A sum of squares for two coupled anharmonic coordinates

(a) A particle in two dimensions has H = −∇² + V with V = 4x⁴ + x²y²/4 + 9y⁴ − 2xy (ħ²/2m = 1). E₀ is its lowest energy. Enclose E₀ between a sum of squares and a Gaussian.
(b) As in (a), with V = 4x⁴ + x²y² + 9y⁴ − 2xy.
(c) As in (a), with V = 4x⁴ + 2x²y² + 9y⁴ − 2xy.

Bounds are rounded outwards (lower ones down, upper ones up). Gaps and percentages come from the rounded numbers as printed.

(a) For any real vector field W, H = ΣAᵢ†Aᵢ + U with Aᵢ = ∂ᵢ + Wᵢ and U = V + div W − |W|². So E₀ ≥ min U.

W = (3x/2, 3y/2) has div W = 3 and |W|² = 9x²/4 + 9y²/4, so
  U = 4x⁴ + x²y²/4 + 9y⁴ − 9x²/4 − 2xy − 9y²/4 + 3
    = 4(x² − 3y²/32 − 13/32)² + (2295/256)(y² − 91/459)² + x²y² + (x − y)² + 3649/1836
and E₀ ≥ 3649/1836 > 1.98.

W = (7x/4 − y/4, 9y/4 − x/4) has div W = 4 and |W|² = 25x²/8 − 2xy + 41y²/8, so
  U = 4x⁴ + x²y²/4 + 9y⁴ − 25x²/8 − 41y²/8 + 4
    = 4(x² − y²/32 − 25/64)² + (2303/256)(y² − 191/658)² + x²y²/2 + 1979/752
and E₀ ≥ 1979/752 > 2.63.

Upper bound. Let ψ² be Gaussian with covariance C = [[α, κ], [κ, β]] and mean 0, so that its kinetic energy is tr C⁻¹/4. Here ⟨V⟩ = 12α² + αβ/4 + κ²/2 + 27β² − 2κ. With α = 1/4, β = 1/6 and κ = 1/60, E₀ ≤ (150/149 + 225/149) + (3/4 + 19/1800 + 3/4 − 1/30) < 4.00.

So 2.63 ≤ E₀ ≤ 4.00, a gap of 35% of the zero-point energy (3.96). Numerically (uncertified) E₀ ≈ 3.883. On the same scale the lower bounds 1.98 and 2.63 miss it by 48% and 32%, and the upper by 3.0%.

(b) W = (3x/2, 3y/2) has div W = 3 and |W|² = 9x²/4 + 9y²/4, so
  U = 4x⁴ + x²y² + 9y⁴ − 9x²/4 − 2xy − 9y²/4 + 3
    = 4(x² + y²/8 − 13/32)² + (143/16)(y² − 7/44)² + (x − y)² + 93/44
and E₀ ≥ 93/44 > 2.11.

W = (3x/2 − y/4, 2y − x/4) has div W = 7/2 and |W|² = 37x²/16 − 7xy/4 + 65y²/16, so
  U = 4x⁴ + x²y² + 9y⁴ − 37x²/16 − xy/4 − 65y²/16 + 7/2
    = 4(x² + y²/8 − 41/128)² + (143/16)(y² − 511/2288)² + (1/4)(x − y/2)² + 3y²/16 + 6049/2288
and E₀ ≥ 6049/2288 > 2.64.

Upper bound. Here ⟨V⟩ = 12α² + αβ + 2κ² + 27β² − 2κ. With α = 1/4, β = 1/6 and κ = 1/60, E₀ ≤ (150/149 + 225/149) + (3/4 + 19/450 + 3/4 − 1/30) < 4.03.

So 2.64 ≤ E₀ ≤ 4.03, a gap of 35% of the zero-point energy (3.99). Numerically (uncertified) E₀ ≈ 3.913. On the same scale the lower bounds 2.11 and 2.64 miss it by 45% and 32%, and the upper by 2.9%.

(c) W = (2x, 2y) has div W = 4 and |W|² = 4x² + 4y², so
  U = 4x⁴ + 2x²y² + 9y⁴ − 4x² − 2xy − 4y² + 4
    = 4(x² − 1/2)² + 9(y² − 2/9)² + 2(xy − 1/2)² + 37/18
and E₀ ≥ 37/18 > 2.05.

W = (3x/2, 2y) has div W = 7/2 and |W|² = 9x²/4 + 4y², so
  U = 4x⁴ + 2x²y² + 9y⁴ − 9x²/4 − 2xy − 4y² + 7/2
    = 4(x² + y²/8 − 13/32)² + (143/16)(y² − 147/572)² + x²y² + (x − y)² + 5147/2288
and E₀ ≥ 5147/2288 > 2.24.

W = (7x/4 − y/4, 9y/4 − x/4) has div W = 4 and |W|² = 25x²/8 − 2xy + 41y²/8, so
  U = 4x⁴ + 2x²y² + 9y⁴ − 25x²/8 − 41y²/8 + 4
    = 4(x² + 3y²/16 − 25/64)² + (567/64)(y² − 83/324)² + x²y²/2 + 7279/2592
and E₀ ≥ 7279/2592 > 2.80.

Upper bound. Here ⟨V⟩ = 12α² + 2αβ + 4κ² + 27β² − 2κ. With α = 1/4, β = 1/6 and κ = 1/60, E₀ ≤ (150/149 + 225/149) + (3/4 + 19/225 + 3/4 − 1/30) < 4.07.

So 2.80 ≤ E₀ ≤ 4.07, a gap of 32% of the zero-point energy (4.02). Numerically (uncertified) E₀ ≈ 3.952. On the same scale the lower bounds 2.05, 2.24 and 2.80 miss it by 47%, 43% and 29%, and the upper by 2.9%.